Order of two Bloch levels at H in a body-centred cubic lattice with space group Ia3̄

A particle in the infinite continuum has H = −∇² + V, with

V = −0.8 C₁ − 1.5 C₂
C₁ = cos 2x + cos 2y + cos 2z
C₂ = sin 2x cos y sin z + cyclic

Lengths are in units of a/2π and energies of (2πħ/a)²/2m, for a cube of side a. Reciprocal vectors G = (h, j, l) have integer entries with h + j + l even, and |G|² = h² + j² + l².

At Bloch vector k = (1, 0, 0), sector A is even under (x, y, z) → (x, y + π, −z), and odd under (−x, y, z + π) and (x + π, −y, z). Sector B is even under (x + π, −y, z) and (−x + π, y, −z), and odd under (−x, y, z + π). Bound their lowest levels, E_A and E_B, and Δ = E_B − E_A. “+ cyclic” adds the two images, under x → y → z → x, of all the terms before it in its sum.

Bounds are rounded outwards (lower ones down, upper ones up). Percentages and bounds on Δ come from the printed numbers.

Term by term V ≥ −(0.8×3 + 1.5×3) = −6.9, and subdividing the cell proves V ≥ v = −2.9.

Sector A has symmetrized waves of kinetic energy 1, 3, 5, …, of which 17 are needed.

function | kinetic energy t | mean square
f₁ = sin x | 1 | 1/2
f₂ = cos x cos y sin z | 3 | 1/8
f₃ = sin x cos 2y | 5 | 1/4
f₄ = sin x cos 2z | 5 | 1/4
f₅ = sin 2y cos z | 5 | 1/4
f₆ = sin 3x | 9 | 1/2
f₇ = cos 2x sin 2y cos z | 9 | 1/8
f₈ = sin 2x sin y sin 2z | 9 | 1/8
f₉ = sin x cos 2y cos 2z | 9 | 1/8
f₁₀ = cos 3x cos y sin z | 11 | 1/8
f₁₁ = cos x cos 3y sin z | 11 | 1/8
f₁₂ = sin 3x cos 2y | 13 | 1/4
f₁₃ = sin 2x sin 3y sin 2z | 17 | 1/8
f₁₄ = sin x cos 4y | 17 | 1/4
f₁₅ = sin 4y cos z | 17 | 1/4
f₁₆ = cos 3x cos 3y sin z | 19 | 1/8
f₁₇ = cos 2x sin 4y cos z | 21 | 1/8

C₁f₁ = −(1/2) f₁ + f₃ + f₄ + (1/2) f₆
C₂f₁ = (1/2) f₂ + (1/2) f₅ − (1/2) f₇ + (1/2) f₈ − (1/2) f₁₀
Vf₁ = 0.4 f₁ − 0.75 f₂ − 0.8 f₃ − 0.8 f₄ − 0.75 f₅ − 0.4 f₆ + 0.75 f₇ − 0.75 f₈ + 0.75 f₁₀
C₁f₃ = (1/2) f₁ − (1/2) f₃ + f₉ + (1/2) f₁₂ + (1/2) f₁₄
C₂f₃ = (1/4) f₂ − (1/4) f₈ − (1/4) f₁₀ + (1/4) f₁₁ + (1/4) f₁₃ + (1/4) f₁₅ − (1/4) f₁₆ − (1/4) f₁₇
Vf₃ = −0.4 f₁ − 0.375 f₂ + 0.4 f₃ + 0.375 f₈ − 0.8 f₉ + 0.375 f₁₀ − 0.375 f₁₁ − 0.4 f₁₂ − 0.375 f₁₃ − 0.4 f₁₄ − 0.375 f₁₅ + 0.375 f₁₆ + 0.375 f₁₇

So f₁ has energy θ = 1 + 0.4 = 1.4, and squared couplings (after normalization) w₂ = 0.75²/4 = 0.140625, w₃ = 0.8²/2 = 0.32, w₄ = 0.8²/2 = 0.32, w₅ = 0.75²/2 = 0.28125, w₆ = 0.4² = 0.16, w₇ = 0.75²/4 = 0.140625, w₈ = 0.75²/4 = 0.140625 and w₁₀ = 0.75²/4 = 0.140625. Orthogonal to f₁ and f₃, H ≥ t + v ≥ 3 − 2.9 = 0.1. So E = −0.07 is a lower bound if the Schur complement of H − E on f₁ and f₃ is nonnegative. Each other function lowers that by at most the product of its couplings over t + v − E, which leaves 1/2 × [[a, b], [b, c]], with
a = 1.47 − 0.140625/0.17 − 0.60125/2.17 − 0.44125/6.17 − 0.140625/8.17 ≥ 0.276
c = 2.735 − (9/256)/0.17 − (1249/6400)/6.17 − 0.0703125/8.17 − 0.08/10.17 − (1187/6400)/14.17 − (9/256)/16.17 − (9/256)/18.17 ≥ 2.462
|b| = |−0.4 − 0.0703125/0.17 + 0.0703125/6.17 − 0.0703125/8.17| ≤ 0.811
As a > 0 and ac ≥ b², E_A ≥ −0.07. From above, f₁ + u f₃ has energy (1.4 − 0.8 u + 2.7 u²)/(1 + 0.5 u²), and u = 0.2 gives E_A ≤ 1.33.

Sector B starts at t = 1, 3, 5, …, of which 17 are needed.

function | t | mean square
g₁ = cos z | 1 | 1/2
g₂ = cos x sin y sin z | 3 | 1/8
g₃ = cos 2x cos z | 5 | 1/4
g₄ = sin x sin 2y | 5 | 1/4
g₅ = cos 2y cos z | 5 | 1/4
g₆ = cos 2x cos 2y cos z | 9 | 1/8
g₇ = sin 2x cos y sin 2z | 9 | 1/8
g₈ = sin x sin 2y cos 2z | 9 | 1/8
g₉ = cos 3z | 9 | 1/2
g₁₀ = cos 3x sin y sin z | 11 | 1/8
g₁₁ = cos x sin y sin 3z | 11 | 1/8
g₁₂ = sin 3x sin 2y | 13 | 1/4
g₁₃ = cos 2x cos 3z | 13 | 1/4
g₁₄ = cos 4x cos z | 17 | 1/4
g₁₅ = sin 3x sin 2y cos 2z | 17 | 1/8
g₁₆ = cos 3x sin y sin 3z | 19 | 1/8
g₁₇ = sin 4x cos y sin 2z | 21 | 1/8

C₁g₁ = (1/2) g₁ + g₃ + g₅ + (1/2) g₉
C₂g₁ = (1/2) g₂ + (1/2) g₄ + (1/2) g₇ + (1/2) g₈ + (1/2) g₁₁
Vg₁ = −0.4 g₁ − 0.75 g₂ − 0.8 g₃ − 0.75 g₄ − 0.8 g₅ − 0.75 g₇ − 0.75 g₈ − 0.4 g₉ − 0.75 g₁₁
C₁g₃ = (1/2) g₁ + (1/2) g₃ + g₆ + (1/2) g₁₃ + (1/2) g₁₄
C₂g₃ = (1/4) g₂ − (1/4) g₄ − (1/4) g₈ + (1/4) g₁₀ + (1/4) g₁₁ + (1/4) g₁₂ + (1/4) g₁₅ + (1/4) g₁₆ + (1/4) g₁₇
Vg₃ = −0.4 g₁ − 0.375 g₂ − 0.4 g₃ + 0.375 g₄ − 0.8 g₆ + 0.375 g₈ − 0.375 g₁₀ − 0.375 g₁₁ − 0.375 g₁₂ − 0.4 g₁₃ − 0.4 g₁₄ − 0.375 g₁₅ − 0.375 g₁₆ − 0.375 g₁₇

Here θ = 1 − 0.4 = 0.6, and w₂ = 0.75²/4 = 0.140625, w₃ = 0.8²/2 = 0.32, w₄ = 0.75²/2 = 0.28125, w₅ = 0.8²/2 = 0.32, w₇ = 0.75²/4 = 0.140625, w₈ = 0.75²/4 = 0.140625, w₉ = 0.4² = 0.16 and w₁₁ = 0.75²/4 = 0.140625. Keeping g₁ and g₃, with E = −0.26 below 3 − 2.9:
a = 0.86 − 0.140625/0.36 − 0.60125/2.36 − 0.44125/6.36 − 0.140625/8.36 ≥ 0.1284
c = 2.43 − (9/256)/0.36 − 0.0703125/2.36 − (1249/6400)/6.36 − 0.0703125/8.36 − 0.1503125/10.36 − (737/6400)/14.36 − (9/256)/16.36 − (9/256)/18.36 ≥ 2.2368
|b| = |−0.4 − 0.0703125/0.36 + 0.140625/2.36 + 0.0703125/6.36 − 0.0703125/8.36| ≤ 0.5331
As a > 0 and ac ≥ b², E_B ≥ −0.26. From above, g₁ + u g₃ has energy (0.6 − 0.8 u + 2.3 u²)/(1 + 0.5 u²), and u = 0.2 gives E_B ≤ 0.522.

So far −1.59 ≤ Δ ≤ 0.592, which leaves the order open. Now let P project on a sector's n functions of least kinetic energy, listed above or not. Ritz's upper bound ignores the rest. Schur's lower bound keeps the couplings to them, but lowers V to −2.9 among them. Aronszajn's lowers W = V + 2.9 ≥ 0 to WP(PWP)⁻¹PW, and also bounds the second level, which Temple's inequality needs.

sector | n | Ritz (upper) | Schur | Aronszajn | Temple | (upper − best lower)/splitting | time
A | 1 | 1.40 | −0.06 | 0.02 | no bound | 199% | 5 ms
A | 5 | 1.05 | 0.93 | 0.94 | 0.60 | 16% | 4 ms
A | 12 | 0.9757 | 0.9681 | 0.9684 | 0.9165 | 1.1% | 4 ms
A | 30 | 0.96968 | 0.96954 | 0.96954 | 0.96768 | 0.020% | 6 ms
A | 74 | 0.96955581 | 0.96955521 | 0.96955521 | 0.96954033 | 8.6×10⁻⁵% | 17 ms
B | 1 | 0.60 | −0.27 | −0.15 | no bound | 108% | 3 ms
B | 5 | 0.351 | 0.243 | 0.251 | 0.101 | 14% | 4 ms
B | 12 | 0.2786 | 0.2738 | 0.2740 | 0.2585 | 0.66% | 4 ms
B | 30 | 0.27480 | 0.27468 | 0.27468 | 0.27386 | 0.017% | 6 ms
B | 74 | 0.27469262 | 0.27469227 | 0.27469227 | 0.27468766 | 5.0×10⁻⁵% | 15 ms

Hence −0.69486354 ≤ Δ ≤ −0.69486259, and B is lower. Among all the levels at this k (uncertified), E_A is shared by bands 4 to 6 and E_B is shared by bands 1 to 3.

First-order perturbation theory gives Δ = −0.8. Second order gives 1.4 − 0.140625/2 − 0.92125/4 − 0.44125/8 − 0.140625/10 ≈ 1.030 for A, which is provably too high, by about 8.7% of |Δ|. For B it gives 0.6 − 0.140625/2 − 0.92125/4 − 0.44125/8 − 0.140625/10 ≈ 0.230, which is provably too low, by about 6.4% of |Δ|.

Against E_A ≈ 0.96956, at n = 12 the Ritz value, 0.97562, is 0.00606 too high and the Schur bound, 0.96817, is 0.00139 too low. The omitted part of the state has mean kinetic energy 16 and mean potential −0.3 (uncertified), where the bound assumes −2.9. Giving every omitted function the least of their kinetic energies, 13, makes the Schur bound 0.96548, which multiplies its error by 2.9. Using the floor −6.9 instead makes the Schur bound 0.96409, which multiplies its error by 3.9.